The scattering parameter of the finite-range potential (1 − r²)³ in two dimensions, |m| = 1, bounded by its Born series

In the continuum in two dimensions, H = −∇² + g v(r) (ħ = 1, mass ½), with v(r) = (1 − r²)³ for r < 1 and v = 0 beyond. At zero energy and |m| = 1 the radial function R approaches r − a/r. How tightly do N Born terms confine a at g = −23 and g = 80, and what changes with |m| = 2?

Bounds are rounded outwards (lower ones down, upper ones up), as is the limit on the eigenvalues x, but coefficients in formulas go to the nearest. Percentages, except shares of μ, come from the printed numbers.

Expand R/r = Σ(−g)ⁿfₙ from the free solution f₀ = 1. Later orders are bounded and solve −fₙ₊₁″ − 3fₙ₊₁′/r = v fₙ with fₙ₊₁′(1) = −2fₙ₊₁(1). Then a = m₀g − m₁g² + m₂g³ − …, with mₙ = fₙ₊₁(1).

v f₀ = 1 − 3r² + 3r⁴ − r⁶
f₁ = 1/16 − r²/8 + r⁴/8 − r⁶/16 + r⁸/80
m₀ = 1/80 = 0.0125
v f₁ = 1/16 − 5r²/16 + 11r⁴/16 − 7r⁶/8 + 7r⁸/10 − 7r¹⁰/20 + r¹²/10 − r¹⁴/80
f₂ = 743/268800 − r²/128 + 5r⁴/384 − 11r⁶/768 + 7r⁸/640 − 7r¹⁰/1200 + r¹²/480 − r¹⁴/2240 + r¹⁶/23040
m₁ = 1/2304 ≈ 0.0004340278
v f₂ = 743/268800 − 1443r²/89600 + 12029r⁴/268800 − 7131r⁶/89600 + 129r⁸/1280 − 1817r¹⁰/19200 + 427r¹²/6400 − 787r¹⁴/22400 + 10859r¹⁶/806400 − 191r¹⁸/53760 + 31r²⁰/53760 − r²²/23040
f₃ = 2029/18247680 − 743r²/2150400 + 481r⁴/716800 − 12029r⁶/12902400 + 7131r⁸/7168000 − 43r¹⁰/51200 + 1817r¹²/3225600 − 61r¹⁴/204800 + 787r¹⁶/6451200 − 10859r¹⁸/290304000 + 191r²⁰/23654400 − 31r²²/28385280 + r²⁴/14376960
m₂ = 152161/9225216000 ≈ 0.00001649403
m₃ = 57119/89616384000, m₄ ≈ 2.471975×10⁻⁸, m₅ ≈ 9.595376×10⁻¹⁰, m₆ ≈ 3.725349×10⁻¹¹

These are moments of a positive measure μ on the eigenvalues x of the Birman–Schwinger kernel K = √v (−∇²)⁻¹ √v, and a = ∫ g dμ/(1 + gx). Here Tr K = 1/16 = 0.0625 and Tr K² = 109/67200 ≈ 0.0016220, which exceeds each x², so 0 < x < 1/24. For g > −24, Jensen's inequality for dμ shows that (g/80)/(1 + 5g/144) is below a for repulsion and above it for attraction. For x dμ it gives a ≤ g/80 − (g²/2304)/(1 + 0.0380022g). For (1 − 24x)dμ, whose mean is (m₁ − 24m₂)/(m₀ − 24m₁) = 44017/2402400, it gives a ≥ (5005g/1345992)/(1 + 44017g/2402400) + 0.00878155g/(1 + g/24). With m₀m₂ − m₁² ≈ 1.7795×10⁻⁸, m₀m₃ − m₁m₂ ≈ 8.0829×10⁻¹⁰ and m₁m₃ − m₂² ≈ 4.5842×10⁻¹², the two-point Gauss rule sharpens the first formula to (g/80 + 0.000133739g²)/(1 + 0.0454214g + 0.000257609g²). Decimals are shown rounded, while these formulas, the Born sums and the bounds use unrounded ones. The tables use such rules for N moments, fixing nodes at the ends of the range as needed (Radau, Lobatto), and gaps are relative to a as found by direct integration.

At g = −23 the sector has no bound state, since 23 < 24:
N | Born sum | lower | upper | gap
1 | −0.2875 | −6.90 | −0.28 | 278%
2 | −0.5171 | −5.80 | −1.42 | 184%
3 | −0.7178 | −5.00 | −2.11 | 121%
4 | −0.8961 | −4.14 | −2.366 | 74%
5 | −1.055 | −2.67 | −2.3816 | 12%
6 | −1.197 | −2.408 | −2.382881 | 1.1%
7 | −1.324 | −2.38365 | −2.3829136 | 0.031%
Direct integration (uncertified) gives −2.3829150, so the four-term sum misses by 62% and the Gauss rule by 0.71%.

At g = 80 the series diverges, its radius being below m₀/m₁ ≈ 28.80:
N | Born sum | lower | upper | gap
1 | 1.000 | 0.230 | 1.000 | 260%
2 | −1.778 | 0.264 | 0.359 | 32%
3 | 6.667 | 0.282 | 0.313 | 10%
4 | −19.44 | 0.2954 | 0.3055 | 3.4%
5 | 61.56 | 0.29578 | 0.29683 | 0.35%
6 | −190.0 | 0.296564 | 0.29675 | 0.063%
7 | 591.3 | 0.296569 | 0.2965817 | 0.0043%
Direct integration (uncertified) gives 0.2965799, so the upper bound has 88% of the slack at N = 4.

With |m| = 2, R approaches r² − a/r², R/r² = Σ(−g)ⁿfₙ, f₀ = 1 and −fₙ₊₁″ − 5fₙ₊₁′/r = v fₙ with fₙ₊₁′(1) = −4fₙ₊₁(1):
v f₀ = 1 − 3r² + 3r⁴ − r⁶
f₁ = 1/32 − r²/12 + 3r⁴/32 − r⁶/20 + r⁸/96
m₀ = 1/480 ≈ 0.002083333
v f₁ = 1/32 − 17r²/96 + 7r⁴/16 − 49r⁶/80 + 21r⁸/40 − 11r¹⁰/40 + 13r¹²/160 − r¹⁴/96
f₂ = 219/358400 − r²/384 + 17r⁴/3072 − 7r⁶/960 + 49r⁸/7680 − 3r¹⁰/800 + 11r¹²/7680 − 13r¹⁴/40320 + r¹⁶/30720
m₁ = 1/46080 ≈ 0.00002170139
v f₂ = 219/358400 − 4771r²/1075200 + 16321r⁴/1075200 − 34747r⁶/1075200 + 243r⁸/5120 − 3863r¹⁰/76800 + 751r¹²/19200 − 8971r¹⁴/403200 + 9727r¹⁶/1075200 − 179r¹⁸/71680 + 271r²⁰/645120 − r²²/30720
f₃ = 1693/170311680 − 73r²/1433600 + 4771r⁴/34406400 − 16321r⁶/64512000 + 34747r⁸/103219200 − 243r¹⁰/716800 + 3863r¹²/14745600 − 751r¹⁴/4838400 + 8971r¹⁶/129024000 − 9727r¹⁸/425779200 + 179r²⁰/34406400 − 271r²²/369008640 + r²⁴/20643840
m₂ ≈ 2.815607×10⁻⁷
m₃ ≈ 3.877235×10⁻⁹
Now Tr K = 1/32 = 0.03125 and Tr K² = 11/44800 ≈ 0.00024554, so 0 < x < 1/63. For g > −63, 0.00109945g/(1 + 41783g/7550400) + 0.000983880g/(1 + g/63) ≤ a ≤ g/480 − (g²/46080)/(1 + 62339g/4804800). At g = −23 that is −0.06462 ≤ a ≤ −0.06427, around the integrated −0.0644269, a gap of 0.54% instead of 121%. The Gauss rule (g/480 + 0.0000137428g²)/(1 + 0.0170132g + 0.0000420718g²) gives a ≤ −0.0644212. Numerically, the largest x is 1/70.44 instead of 1/25.76, and its share of μ 64% instead of 87%.